Which orbitals give the best lower bound from a few operators: 4 electrons in 5 orbitals of vinylborane with its C1–H4 and C1–H5 bonds stretched to 1.60 Å

Vinylborane (C₂H₅B, SMILES C=CB, with its heavy atoms numbered from the left), with its C1–H4 and C1–H5 bonds stretched from 1.08 to 1.60 Å. Bond lengths in Å: C1–C2 1.33. We keep 4 electrons in 5 atom-centred combinations of RHF/cc-pVDZ orbitals, and freeze the other 18. They are 1 = sp(C1→H5), 2 = s(H5), 3 = p(C1), 4 = p(C2), 5 = p(B).

Let a_p and b_p remove an up and a down electron from orbital p, and E_pq = a_p†a_q + b_p†b_q. Then H = Σ h_pq E_pq + ½ Σ (pq|rs) (E_pq E_rs − δ_qr E_ps) is defined by these rounded integrals, with h_pq = h_qp and (pq|rs) = (qp|rs) = (rs|pq). Any others are set to zero. That can drop small repulsion integrals. With that and the rounding, this H is only a model of the active space. Energies are in millihartree.
h11 = −1670, h22 = −1315, h33 = −1497, h44 = −1179, h55 = −649, h12 = −190, h34 = −133, h35 = 9, h45 = −109
(11|11) = 722, (11|22) = 388, (11|33) = 571, (11|44) = 308, (11|55) = 178, (22|22) = 687, (22|33) = 302, (22|44) = 203, (22|55) = 130, (33|33) = 613, (33|44) = 337, (33|55) = 193, (44|44) = 624, (44|55) = 287, (55|55) = 492
(12|12) = 11, (13|13) = 55, (14|14) = 2, (23|23) = 3, (34|34) = 7, (45|45) = 4
(11|12) = −7, (11|34) = −17, (11|35) = −3, (11|45) = −2, (22|12) = 3, (22|34) = −4, (33|12) = −16, (33|34) = −11, (33|35) = −2, (44|12) = −9, (44|34) = −12, (44|35) = 2, (44|45) = −10, (55|12) = −5, (55|34) = −2, (55|35) = −2, (55|45) = −6
(13|14) = −6, (13|23) = 2

E₀ is the lowest energy of this finite-basis H for 4 electrons with total spin 0. ⟨H⟩ is linear in the moments γ_pq = ⟨E_pq⟩ and Γ(pq|rs) = ⟨E_pq E_rs⟩ − δ_qr γ_ps, the spin-free one- and two-electron reduced density matrices (RDMs). As H is real, we can take the state to be real, with γ_pq = γ_qp and Γ(pq|rs) = Γ(rs|pq) = Γ(qp|sr). Minimizing ⟨H⟩ over all values of the moments that meet a chosen set of necessary conditions is a semidefinite program, and gives a lower bound (the variational 2-RDM method, or bootstrap).

Our operators are the excitations E_pq, the triplet excitations M_pq = √6 b_p†a_q, the singlet pairs S_pq = b_q a_p + b_p a_q, the triplet pairs T_pq = √6 a_q a_p, the hole pairs S† and T†, and c_p = √2 a_p and c†. The square roots only clear fractions. Averaging a state over all directions of its spin leaves γ and Γ unchanged, so we always do so, for trial states too. Then γ and Γ determine the averages of our operators' products. Normal ordering gives
⟨E_pq†E_rs⟩ = δ_pr γ_qs + Γ(qp|rs)
⟨M_pq†M_rs⟩ = 3δ_pr γ_qs − Γ(qp|rs) − 2Γ(qs|rp)
⟨S_pq†S_rs⟩ = Γ(pr|qs) + Γ(ps|qr)
For holes, add 2δ_pq w_rs + 2δ_rs w_pq − δ_ps w_rq − δ_rq w_ps to each Γ(pq|rs), where w = δ − γ.

The N-representability conditions that we impose are:
- Sum rules, two for the number of electrons and one for the total spin: Σ γ_pp = 4, Σ_r Γ(pq|rr) = 3γ_pq and Σ_r Γ(pr|rq) = 0.
- Box bounds: 0 ≤ γ_pp ≤ 2, 0 ≤ Γ(pp|qq) ≤ 4, and any other γ is within ±1 and Γ within ±2.
- ⟨A†A⟩ ≥ 0 for each single operator A above.
- The square O†O has ⟨O†O⟩ ≥ 0 for every real combination O of the operators in a chosen basis, so that their moment matrix ⟨A†B⟩ is positive semidefinite. It has a block for each type of operator, and the constant 1 counts as type E. Complete blocks give the P (S, T), Q (S†, T†) and G (E, M) conditions.

This H is small enough to diagonalize, so we do that first. To make a trial state, we take the main kets of the exact lowest state, and optimize and round their amplitudes. This trial state, which we don't normalize, gives an upper bound. In its kets, pq creates the singlet pair a_p†b_q† + a_q†b_p†, and pp creates a_p†b_p†.
ψ = 100|12 34⟩ + 70|11 34⟩ + 70|12 44⟩ + 64|22 34⟩ + 59|11 44⟩ + 58|12 33⟩ + 44|22 33⟩ + 40|22 44⟩ + 38|11 33⟩ + 34|12 35⟩ + 26|11 35⟩ + 25|12 45⟩ + 24|11 45⟩ + 20|22 35⟩ + 13|22 45⟩ + 9|13 24⟩ + 5|11 55⟩ + 5|12 55⟩ + 3|13 25⟩
Its energy is U ≈ −4126.110, and its correlation energy, counted from the determinant of its most occupied natural orbitals, is 58. The orbitals hold 1.05, 0.95, 0.90, 0.98 and 0.12 electrons. By the gap we mean U minus the lower bound, and by a gain or loss a rise or fall of the lower bound. We also solve with complete blocks beforehand, and use that bound and E₀ to judge our progress and decide when to stop.

We start with an empty basis. The bound is then −5151.

A complete block is the same condition in any orbitals, but a few operators are not, and nor are the box bounds. We add up to 28 operators in these orbitals, and then start again in delocalized orbitals that span the same space. To set that budget, we made a first run in each set of orbitals, not shown here. Each could go past 16 operators while its gap was still large, but had to stop once it had 28 or more. They added 28 and 31 respectively, and both were cut off with their gaps still large. We took the smallest number, but at least 16. At each step we look for single operators or small groups that would rule out the current minimizer, and shortlist them, mainly by cheap estimates that use ψ. We try each candidate by solving again, and keep the one that raises the bound most per operator. Those that we show or work through are picked afterwards: the winner, and a sample that favours large gains and violations. Choices are made before rounding, and ties or very near ties are broken arbitrarily. Gains, losses and computed bounds follow from the rounded gaps, so a very small gain or loss shows as zero. Moments, matrix entries, weights and other diagnostics are each rounded from unrounded values, so they can disagree in the last digits, or show as zero when small. Numbers are computed in floating point unless they are called proved. Proved bounds are rounded outwards, and the windows between them come from the printed numbers, as do percentages. By the minimizer we mean the optimal moments, taken near their analytic centre if they aren't unique.

The dual solution is a certificate: it writes ⟨H⟩ as the bound plus nonnegative terms, such as weighted squares. A term's slack is its value in ψ, so the slacks add up to the gap and show where the bound, or ψ, falls short. In a tight certificate, an operator's square can therefore have a large weight only if the operator nearly annihilates ψ. A certificate's split into squares isn't unique, so squares that we quote in different places can come from different splits. In tables, O combines the new operators, and perhaps some already in the basis, so that its square has a negative average at the minimizer.

Step 1. The gap is 1025. We try 22 candidates, and show 6.
Terms with most slack, taking at most one from each block: 218(1 − γ45) has 145; 55(2 + Γ(13|13)) has 110.
The off-diagonal moments that lower the minimizer's energy most, relative to ψ, are γ45 = 1 (0.34 in ψ; coefficient −218 in ⟨H⟩, counting every term with this moment), Γ(13|13) = −2 (0.00 in ψ; coefficient 55 in ⟨H⟩) and Γ(44|45) = 2 (0.12 in ψ; coefficient −20 in ⟨H⟩).
add | O | ⟨O†O⟩ | in ψ | gain
M13, M31 | M13 − M31 | −6.0 | 3.2 | 55
M21, M22 | M21 − 0.8 M22 | −12 | <0.1 | 49
M53, M54 | M53 − M54 | −12 | 0.4 | 16
S11, S33 | S11 + S33 | −8.0 | 1.2 | 110
S11†, S33† | S11† + S33† | −8.0 | 1.4 | 107
c4, c5 | c5 − 0.6 c4 | −0.84 | 0.067 | 71
We keep S11 and S33. The new certificate has S11 in the square of S11 + 0.82 S33, with weight 17, and its cross terms with S11 supply all of the coefficient 55 of Γ(13|13) in ⟨H⟩.

Step 2. The gap is 915. We try 22 candidates, and show 5.
Gains from some candidates: M21 and M22 → 49; S22 → 28; S34 → 28; S34 and S44 → 80; S35 → 0.
A larger group can help where its members can't. So when progress is slow, we may also add many of a block's operators at once, and repeatedly drop those that the certificate needs least. Of the groups along the way that are small enough for one step (never over 14) and keep over 15% of the gain that the pruning starts with, we take the one that gains most per operator. Blocks that are hardly violated or lack fewer than four operators are left out. A dash means that the operators added gain too little to be worth pruning, or that pruning left no such group.
block | lowest eigenvalue if complete | missing operators | gain from all | group left by pruning | its gain | per operator
E | −9.1 | 26 | 852 | 1, E11, E12, E21, E22, E33, E34, E43, E44, E45 | 681 | 68
M | −15 | 25 | 791 | M11, M12, M14, M15, M21, M24, M41, M42, M51 | 319 | 35
S | −13 | 13 | 524 | S12, S13, S14, S15, S22, S23, S24, S25, S34, S35, S44, S45, S55 | 524 | 40
S† | −12 | 15 | 273 | S12†, S22† | 55 | 28
T | −4.4 | 10 | 227 | T13, T14, T15, T23, T24, T25, T34, T35, T45 | 227 | 25
T† | −5.3 | 10 | 75 | – | – | –
c | −1.4 | 5 | 160 | c3, c4, c5 | 146 | 49
We keep the constant, E11, E12, E21, E22, E33, E34, E43, E44 and E45.

Step 3. The gap is 234.0. We try 22 candidates, and show 7.
Terms with most slack: 12(2 − Γ(13|41)) has 30; 12(2 − Γ(13|14)) has 24.
Off the diagonal, the energy is lowered most by γ45 = 0.59 (0.34 in ψ; coefficient −218 in ⟨H⟩), Γ(13|41) = 2 (−0.46 in ψ; coefficient −12 in ⟨H⟩) and Γ(13|14) = 2 (0.00 in ψ; coefficient −12 in ⟨H⟩).
add | O | ⟨O†O⟩ | in ψ | gain
E35 | E35 − 0.7 E11 + 0.7 E44 | −5.1 | 0.28 | 28.9
E54 | E45 + 0.8 E54 | −2.2 | 0.85 | 35.9
S22 | S22 + S33 | −7.1 | 1.0 | 6.1
S34 | S11 − 0.9 S34 | −5.5 | 1.7 | 28.2
S44 | S44 + 0.9 S11 | −6.4 | 1.3 | 4.3
T34, T45 | T34 − T45 | −7.0 | 0.01 | 24.0
T13†, T14† | T14† + 0.9 T13† | −3.8 | 0.48 | 24.7
We keep E54, which moves an electron from p(C2) to p(B). The new certificate has E54 in the square of E44 + 0.86 E11 + 0.34 E54 + 0.03 E45 − 3.32 + …, with weight 184, and its cross terms with E54 supply all of the coefficient 4 of Γ(45|45) in ⟨H⟩.

Step 4. The gap is 198.1. We try 22 candidates, and show 9.
Slack in each block or other part of the certificate, leaving out any that rounds to zero: box bounds 108, single operators 20, E 54, S 16.
add | O | ⟨O†O⟩ | in ψ | gain
E35 | E35 − 0.7 E11 + 0.7 E44 | −5.2 | 0.28 | 30.6
E53 | E53 − 0.8 E11 + 0.8 E44 | −5.1 | 1.1 | 21.4
M11, M43 | M43 + 0.9 M11 | −6.2 | 2.5 | 21.2
M23, M32 | M23 − M32 | −10 | 2.8 | 5.1
S22 | S22 + S33 | −7.2 | 1.0 | 6.1
S34 | S11 − 0.9 S34 | −5.5 | 1.7 | 29.3
S44 | S11 + S44 | −7.0 | 1.4 | 4.2
T34, T45 | T34 − T45 | −5.2 | 0.01 | 20.3
T13†, T14† | T14† + 0.9 T13† | −4.0 | 0.48 | 26.4
We keep E35, which moves an electron from p(B) to p(C1). To see why E35 and the constant go together, note that E35|12 45⟩ = |12 34⟩. These kets have amplitudes 25 and 100 in ψ, so they cancel in E35 − 0.25. Its square averages to 0.10 in ψ, against 0.19 for E35 alone. The new certificate has E35 in the square of E35 + 0.62 E45 + 0.41 E44 − 0.1 E11 − 0.4 + …, with weight 10, and its cross terms with E35 supply −2.0 of the coefficient −6 of Γ(11|35) in ⟨H⟩.

Step 5. The gap is 167.5. We try 22 candidates, and show 10.
Terms with most slack: 12(2 − Γ(13|14)) has 24; the square of E34 − 0.61 E11 + 0.55 E43 − 0.44 E33 + … with weight 32 has 23.
Off the diagonal, the energy is lowered most by Γ(13|14) = 2 (0.00 in ψ; coefficient −12 in ⟨H⟩), Γ(13|41) = 1.53 (−0.46 in ψ; coefficient −12 in ⟨H⟩), Γ(13|31) = −0.93 (−0.52 in ψ; coefficient 55 in ⟨H⟩) and Γ(13|13) = −0.23 (0.00 in ψ; coefficient 55 in ⟨H⟩).
add | O | ⟨O†O⟩ | in ψ | gain
E13, E14, E41 | E13 − 0.9 E14 − 0.8 E41 | −9.1 | 0.44 | 54.3
E53 | E34 + 0.9 E53 − 0.8 E33 − 0.8 E54 + 0.4 E43 | −1.2 | 0.71 | 14.5
M23, M24 | M23 − 0.9 M24 | −2.9 | 0.19 | 19.3
S22 | S22 + S33 | −7.2 | 1.0 | 6.1
S34 | S11 − 0.9 S34 | −5.5 | 1.7 | 28.8
S34, S44 | S11 + 0.8 S44 − 0.7 S34 | −11 | 0.8 | 36.3
S44 | S11 + S44 | −7.0 | 1.4 | 4.2
S23†, S24† | S24† + 0.8 S23† | −2.5 | 0.17 | 19.6
T23, T24 | T23 − 0.9 T24 | −2.8 | 0.19 | 18.6
T13†, T14† | T14† + 0.9 T13† | −3.0 | 0.48 | 19.9
We keep S34, which takes a singlet pair from p(C1) and p(C2). The new certificate has S34 in the square of S33 + 0.53 S11 − 0.22 S34, with weight 26, and its cross terms with S34 supply all of the coefficient −12 of Γ(13|14) in ⟨H⟩.

Steps 6 to 12, showing only what we keep:
step | gap | add | O | ⟨O†O⟩ | in ψ | gain
6 | 138.7 | E53 | E34 + 0.9 E53 − 0.8 E54 − 0.7 E33 + 0.4 E43 | −1.2 | 0.81 | 15.2
7 | 123.5 | E13, E14 | E13 − 0.8 E14 | −3.0 | 0.06 | 25.5
8 | 98.0 | S44 | S11 + S44 | −7.1 | 1.4 | 11.8
9 | 86.2 | E23, E31, E32 | E23 + E31 + 0.8 E32 | −7.4 | 2.2 | 36.2
10 | 50.0 | S11†, S12†, S22† | S11† + 0.9 S22† + 0.8 S12† | −1.5 | 0.38 | 20.8
11 | 29.23 | E24 | E24 − 0.9 E23 | −0.71 | 0.068 | 6.26
12 | 22.97 | S12, S22 | S12 − S22 − 0.8 S11 − 0.7 S33 | −0.88 | 0.31 | 6.69

With 28 operators added, the bound is −4142.39 and the gap is 16.28.

The sum-of-squares certificate for the conditions that we chose, rounded to rational numbers and verified in exact arithmetic, proves E₀ ≥ −4142.39. These are some of its main squares:
weight | operator | slack
225 | E11 + 0.68 E33 − 0.3 E12 − 1.96 + … | 0.8
207 | E22 + 0.37 E12 − 0.32 E21 − 1.23 + … | 0.4
204 | E44 + 0.29 E34 − 0.27 E43 − 0.95 + … | 1.5
The operator E11 − 1.1 E12 takes an electron from the antibonding combination of sp(C1→H5) and s(H5), φ1 − 1.1φ2 (where φ_p is orbital p), which holds only 0.06 electrons. So its square averages to only 0.22 in ψ, against 1.4 for E11 alone.
The operator E22 − 0.9 E21 takes an electron from the antibonding combination of s(H5) and sp(C1→H5), φ2 − 0.9φ1, which holds only 0.07 electrons. So its square averages to only 0.16 in ψ, against 1.2 for E22 alone.

With the trial state, we have proved −4142.39 ≤ E₀ ≤ −4126.10, a window of 16.29, or 28% of ψ's correlation energy. Our earlier diagonalization gave E₀ ≈ −4126.54, so the lower bound is off by 15.85 and the upper by 0.44.

Now take delocalized orbitals. In terms of the first set of orbitals χ, they are:
1 = σ(C1–H5) ≈ 0.73χ1 + 0.68χ2
2 = π(C1–C2) ≈ 0.66χ3 + 0.71χ4 + 0.25χ5
3 = p(B) − π*(C1–C2) ≈ −0.54χ3 + 0.22χ4 + 0.81χ5
4 = σ*(C1–H5) ≈ 0.68χ1 − 0.73χ2
5 = p(B) + π*(C1–C2) ≈ 0.52χ3 − 0.67χ4 + 0.53χ5
The integrals are rounded afresh, so E₀ may change a little:
h11 = −1693, h22 = −1443, h33 = −941, h44 = −1292, h55 = −940, h14 = −165, h23 = 190, h25 = −46, h35 = 302
(11|11) = 553, (11|22) = 310, (11|33) = 242, (11|44) = 535, (11|55) = 276, (22|22) = 433, (22|33) = 318, (22|44) = 323, (22|55) = 403, (33|33) = 373, (33|44) = 252, (33|55) = 347, (44|44) = 560, (44|55) = 288, (55|55) = 420
(12|12) = 12, (13|13) = 11, (14|14) = 158, (15|15) = 11, (23|23) = 65, (24|24) = 9, (25|25) = 92, (34|34) = 9, (35|35) = 104, (45|45) = 9
(11|14) = 13, (11|23) = −83, (11|25) = 47, (11|35) = −98, (22|14) = 80, (22|23) = −34, (22|25) = −38, (22|35) = −83, (33|14) = 61, (33|23) = 10, (33|25) = 13, (33|35) = 28, (44|14) = 4, (44|23) = −86, (44|25) = 48, (44|35) = −101, (55|14) = 72, (55|25) = −52, (55|35) = −39
(12|13) = −11, (12|15) = 11, (12|24) = 9, (12|34) = −9, (12|45) = 9, (13|15) = −11, (13|24) = −8, (13|34) = 9, (13|45) = −9, (14|23) = −35, (14|25) = 24, (14|35) = −39, (15|24) = 8, (15|34) = −9, (15|45) = 9, (23|25) = −49, (23|35) = 62, (24|34) = −8, (24|45) = 8, (25|35) = −4, (34|45) = −9

As before, we first diagonalize H, solve with complete blocks, and make a trial state:
ψ = 200|11 22⟩ − 35|22 44⟩ − 22|11 33⟩ − 21|11 55⟩ + 17|11 35⟩ − 5|12 34⟩ + 4|12 45⟩ + 4|33 44⟩ + 4|44 55⟩ − 3|11 23⟩ − 3|35 44⟩ + 2|14 23⟩ − |14 35⟩ + |22 35⟩
Its energy is U ≈ −4127.662, and its correlation energy, counted from its first ket, is 58. The orbitals hold 1.94, 1.92, 0.04, 0.06 and 0.04 electrons.

With the same starting basis, the bound is −10685.

Step 1. The gap is 6557. We try 22 candidates, and show 5.
Off the diagonal, the energy is lowered most by γ35 = −1 (−0.04 in ψ; coefficient 604 in ⟨H⟩), Γ(35|44) = 2 (0.00 in ψ; coefficient −202 in ⟨H⟩), Γ(23|44) = 2 (0.00 in ψ; coefficient −172 in ⟨H⟩) and Γ(11|23) = 2 (−0.05 in ψ; coefficient −166 in ⟨H⟩).
Gains from some candidates: E23 and E33 → 309; E23, E33 and E35 → 979; M11, M14 and M25 → 411; M33 and M53 → 540; S33 and S35 → 540.
We again try pruning whole blocks.
block | lowest eigenvalue if complete | missing operators | gain from all | group left by pruning | its gain | per operator
E | −19 | 26 | 6511 | 1, E11, E14, E23, E25, E32, E33, E35, E41, E44 | 4773 | 477
M | −32 | 25 | 5798 | M14, M22, M23, M25, M33, M35, M53, M55 | 3480 | 435
S | −17 | 15 | 4915 | S11, S22, S25, S33, S35, S44, S55 | 2866 | 409
S† | −18 | 15 | 4385 | S11†, S12†, S13†, S15†, S22†, S23†, S24†, S25†, S33†, S34†, S35†, S44†, S45†, S55† | 3967 | 283
T | −6.7 | 10 | 415 | – | – | –
T† | −5.2 | 10 | 309 | – | – | –
c | −1.0 | 5 | 174 | – | – | –
c† | −0.57 | 5 | 104 | – | – | –
We keep the constant, E11, E14, E23, E25, E32, E33, E35, E41 and E44.

Steps 2 to 10, showing only what we keep:
step | gap | add | O | ⟨O†O⟩ | in ψ | gain
2 | 1784 | E22 | E23 − 0.9 E14 − 0.8 E22 | −3.8 | 2.7 | 379
3 | 1405 | E53 | E35 + E53 | −3.8 | 0.15 | 285
4 | 1120 | E52 | E25 + 0.6 E52 | −1.6 | 0.49 | 172
5 | 948 | E13, E15, E21, E34 | E13 − E15 − E21 + E34 | −24 | 0.1 | 202
6 | 746 | E42, E54 | E13 − E54 − 0.8 E42 | −9.1 | 1.2 | 265
7 | 481 | E45 | E13 − E45 | −3.9 | 0.04 | 132
8 | 349 | E51 | E13 − E15 − E51 | −6.1 | 1.9 | 118
9 | 230.9 | E24 | E24 − 0.7 E13 + 0.7 E34 | −5.5 | 0.04 | 75.1
10 | 155.8 | E12 | E12 − E34 | −3.9 | 0.13 | 65.0

Step 11. The gap is 90.8. We try 22 candidates, and show 7.
Off the diagonal, the energy is lowered most by Γ(14|14) = −0.62 (−0.34 in ψ; coefficient 158 in ⟨H⟩), Γ(13|13) = −2 (0.00 in ψ; coefficient 11 in ⟨H⟩), Γ(23|23) = −0.50 (−0.21 in ψ; coefficient 65 in ⟨H⟩) and Γ(25|25) = −0.40 (−0.20 in ψ; coefficient 92 in ⟨H⟩).
add | O | ⟨O†O⟩ | in ψ | gain
E31 | E13 + 0.6 E31 | −1.7 | 0.68 | 22.8
E43 | E34 + E43 | −3.9 | 0.11 | 21.1
M13, M31 | M13 − 0.6 M31 | −5.2 | 2.1 | 19.2
M34, M43 | M34 − M43 | −12 | 0.3 | 17.4
S33, S44 | S33 + S44 | −8.0 | 0.17 | 18.0
S11†, S33† | S11† + 0.6 S33† | −3.5 | 1.5 | 21.4
S22†, S55† | S22† + 0.2 S55† | −0.17 | 0.14 | 3.2
We keep E31, which moves an electron from σ(C1–H5) to p(B) − π*(C1–C2).

Step 12. The gap is 68.0. We try 22 candidates, and show 9.
(a) The minimizer has Γ(34|34) = −2 (0.00 in ψ; coefficient 9 in ⟨H⟩), γ33 = 0.07, γ44 = 0.10 and Γ(34|43) = −0.03. For O = E34 + E43,
⟨O†O⟩ = [γ44 + Γ(34|43)] + [γ33 + Γ(34|43)] + 2Γ(34|34) = 0.07 + 0.04 − 4.00 = −3.89, against 0.11 in ψ.
Adding E43 gains 21.8.
(b) The minimizer has γ22 = 1.87, Γ(22|22) = 1.75, Γ(23|23) = −0.49, Γ(24|24) = −0.27, Γ(33|33) = 0 and Γ(44|44) = 0. For O = S22† + 0.8 S33† + 0.8 S44†,
⟨O†O⟩ = [4 − 4γ22 + 2Γ(22|22)] + 0.64[4 − 4γ33 + 2Γ(33|33)] + 0.64[4 − 4γ44 + 2Γ(44|44)] + 3.2Γ(23|23) + 3.2Γ(24|24) + 2.56Γ(34|34) = 0.02 + 2.38 + 2.30 − 1.57 − 0.86 − 5.12 = −2.85, against 4.4 in ψ.
Adding S22†, S33† and S44† gains 8.1.
(c) The minimizer has Γ(14|14) = −0.61 (−0.34 in ψ; coefficient 158 in ⟨H⟩), Γ(11|11) = 1.81 (1.93 in ψ) and γ11 = 1.90. For O = S11† + 0.3 S44†,
⟨O†O⟩ = [4 − 4γ11 + 2Γ(11|11)] + 0.09[4 − 4γ44 + 2Γ(44|44)] + 1.2Γ(14|14) = 0.02 + 0.32 − 0.73 = −0.39, against 0.060 in ψ.
Adding S11† and S44† gains 15.1.
Gains from other candidates: M34 and M43 → 17.3; S13 and S45 → 1.4; S22 and S33 → 5.3; S33 and S44 → 18.0; S11†, S33† and S44† → 24.6; S11†, S44† and S55† → 15.8.
We keep E43, which moves an electron from p(B) − π*(C1–C2) to σ*(C1–H5). Since E43 takes an electron from the nearly empty p(B) − π*(C1–C2), it nearly annihilates ψ, and its square averages to only 0.043 there. The new certificate has E43 in the square of E15 + 0.88 E24 + 0.8 E12 − 0.61 E34 − 0.6 E43 + …, with weight 12, and its cross terms with E43 supply all of the coefficient 9 of Γ(34|34) in ⟨H⟩.

If a square averages to −v at the minimizer, forcing it up to zero should raise the bound by about kv²/2, where k is its stiffness. A new operator often gains more than that, since it allows other squares too. One extra solve gives the stiffness of every square: 1/k = gᵀ(∇²Φ)⁻¹g, where g is the gradient of that average with respect to the independent moments, and Φ = −μ Σ log det is the interior-point solver's barrier, summed over the blocks and scalar inequalities, at the central path's point with μ = gap/200. These estimates can be a poor guide, so we leave them out at steps where box bounds account for much of the gap, and out of a step's table, or its set of worked examples, if that has an estimate far above the gap.

Step 13. The gap is 46.2. We try 22 candidates, and show 10.
Off the diagonal, the energy is lowered most by Γ(14|14) = −0.61 (−0.34 in ψ; coefficient 158 in ⟨H⟩), Γ(23|23) = −0.49 (−0.21 in ψ; coefficient 65 in ⟨H⟩) and Γ(25|25) = −0.39 (−0.20 in ψ; coefficient 92 in ⟨H⟩).
add | lowest eigenvector of the enlarged matrix | eigenvalue −v | eigenvector's square in ψ | k | kv²/2 | gain
M14, M23, M41 | 0.9 M14 − 0.3 M23 − 0.3 M41 | −0.61 | 0.12 | 55 | 10 | 17.9
M14, M41 | M14 − 0.3 M41 | −0.56 | 0.095 | 86 | 13 | 16.3
M25, M32 | M25 + 0.1 M32 | −0.053 | 0.067 | 320 | 0.4 | 1.5
S11, S44 | S44 + 0.3 S11 | −0.37 | 0.059 | 200 | 14 | 14.8
S22, S33 | S33 + 0.3 S22 | −0.26 | 0.081 | 110 | 3.7 | 5.1
S22, S44 | S44 + 0.2 S22 | −0.15 | 0.26 | 87 | 1.0 | 1.5
S22, S55 | S55 + 0.2 S22 | −0.16 | 0.040 | 290 | 3.7 | 5.9
S11†, S44† | S11† + 0.3 S44† | −0.37 | 0.059 | 200 | 14 | 15.6
S22†, S44† | S22† + 0.2 S44† | −0.14 | 0.28 | 79 | 0.8 | 1.5
T14, T23, T25 | 0.7 T14 + 0.5 T25 − 0.5 T23 | −0.081 | 0.0049 | 330 | 1.1 | 1.5
We keep M14 and M41. Note that M14|22 44⟩ = −M41|11 22⟩. These kets have amplitudes −35 and 200 in ψ, so they cancel in M14 − 0.17 M41. Its square averages to 0.0061 in ψ, against 0.18 for M14 alone. The new certificate has M41 in the square of M14 − 0.2 M41, with weight 48, and its cross terms with M41 supply 58 of the coefficient 158 of Γ(14|14) in ⟨H⟩.

Step 14. The gap is 29.91. We try 11 candidates, and show 3.
Slack by part: box bounds 0.8, single operators 7.6, E 21.0, M 0.5.
(a) The minimizer has Γ(22|33) = 0.07 (0.00 in ψ) and Γ(12|34) = 0.00 (0.04 in ψ; coefficient −18 in ⟨H⟩). For A = M23, B = M14 and C = M41,
⟨A†A⟩ = 3γ33 − 2Γ(22|33) − Γ(23|32) = 0
⟨A†B⟩ = −2Γ(12|34) − Γ(14|32) = 0.06, ⟨B†B⟩ = 3γ44 − 2Γ(11|44) − Γ(14|41) = 0.23
⟨A†C⟩ = −2Γ(13|24) − Γ(14|23) = −0.42, ⟨B†C⟩ = −3Γ(14|14) = 1.16, ⟨C†C⟩ = 3γ11 − 2Γ(11|44) − Γ(14|41) = 5.74
So O = A − 0.9B + 0.2C has ⟨O†O⟩ = −0.28, against 0.16 in ψ.
Adding M23 would give the enlarged matrix the lowest eigenvalue −0.15, whose eigenvector's square has stiffness 65, which suggests a gain of 0.73. It gains 1.66.
(b) The minimizer has Γ(12|54) = −0.001 (−0.030 in ψ; coefficient 18 in ⟨H⟩) and Γ(22|55) = 0.05 (0.00 in ψ). For A = M25, B = M14 and C = M41,
⟨A†A⟩ = 3γ55 − 2Γ(22|55) − Γ(25|52) = 0
⟨A†B⟩ = −2Γ(12|54) − Γ(14|52) = −0.03, ⟨B†B⟩ = 3γ44 − 2Γ(11|44) − Γ(14|41) = 0.23
⟨A†C⟩ = −Γ(14|25) − 2Γ(15|24) = 0.35, ⟨B†C⟩ = −3Γ(14|14) = 1.16, ⟨C†C⟩ = 3γ11 − 2Γ(11|44) − Γ(14|41) = 5.74
So O = A + 0.9B − 0.2C has ⟨O†O⟩ = −0.20, against 0.15 in ψ.
Adding M25 would give eigenvalue −0.11 and stiffness 97, so we expect 0.59. It gains 1.15.
Gains from other candidates: M32 → 0.74.
We keep M23, which moves an electron from p(B) − π*(C1–C2) to π(C1–C2) and flips its spin. Since M23 takes an electron from the nearly empty p(B) − π*(C1–C2), it nearly annihilates ψ, and its square averages to only 0.12 there. The new certificate has M23 in the square of M14 − 0.24 M23 − 0.2 M41, with weight 48, and its cross terms with M23 supply −9.1 of the coefficient −16 of Γ(13|24) in ⟨H⟩.

With 28 operators added, the bound is −4155.91 and the gap is 28.25.

The sum-of-squares certificate for the conditions that we chose, rounded to rational numbers and verified in exact arithmetic, proves E₀ ≥ −4155.91. These are some of its main squares:
weight | operator | slack
241 | E14 − 0.26 E44 − 0.23 E11 + 0.42 + … | 0.8
206 | E25 + 0.42 E44 + 0.41 E11 − 0.95 + … | 4.8
141 | E11 + 0.99 E44 − 0.39 E23 − 2.07 + … | 1.3
The sum E11 + E44 counts the electrons in σ(C1–H5) and σ*(C1–H5) together, and that number fluctuates much less than its parts: its variance is 0.0002 in ψ, against 0.12 for E44 alone.

With the trial state, we have proved −4155.91 ≤ E₀ ≤ −4127.66, a window of 28.25, or 49% of ψ's correlation energy. Our earlier diagonalization gave E₀ ≈ −4128.01, so the lower bound is off by 27.90 and the upper by 0.35.

Each set of orbitals has its own trial state, and complete blocks would leave them gaps of 2.974 and 2.888. So to compare them, we give how far each gap is above that:
operators added, at most | atom-centred orbitals | delocalized orbitals
0 | 1022 | 6554
6 | 912 | 6554
11 | 912 | 1402
17 | 120.5 | 743
22 | 47.0 | 152.9
28 | 13.31 | 25.36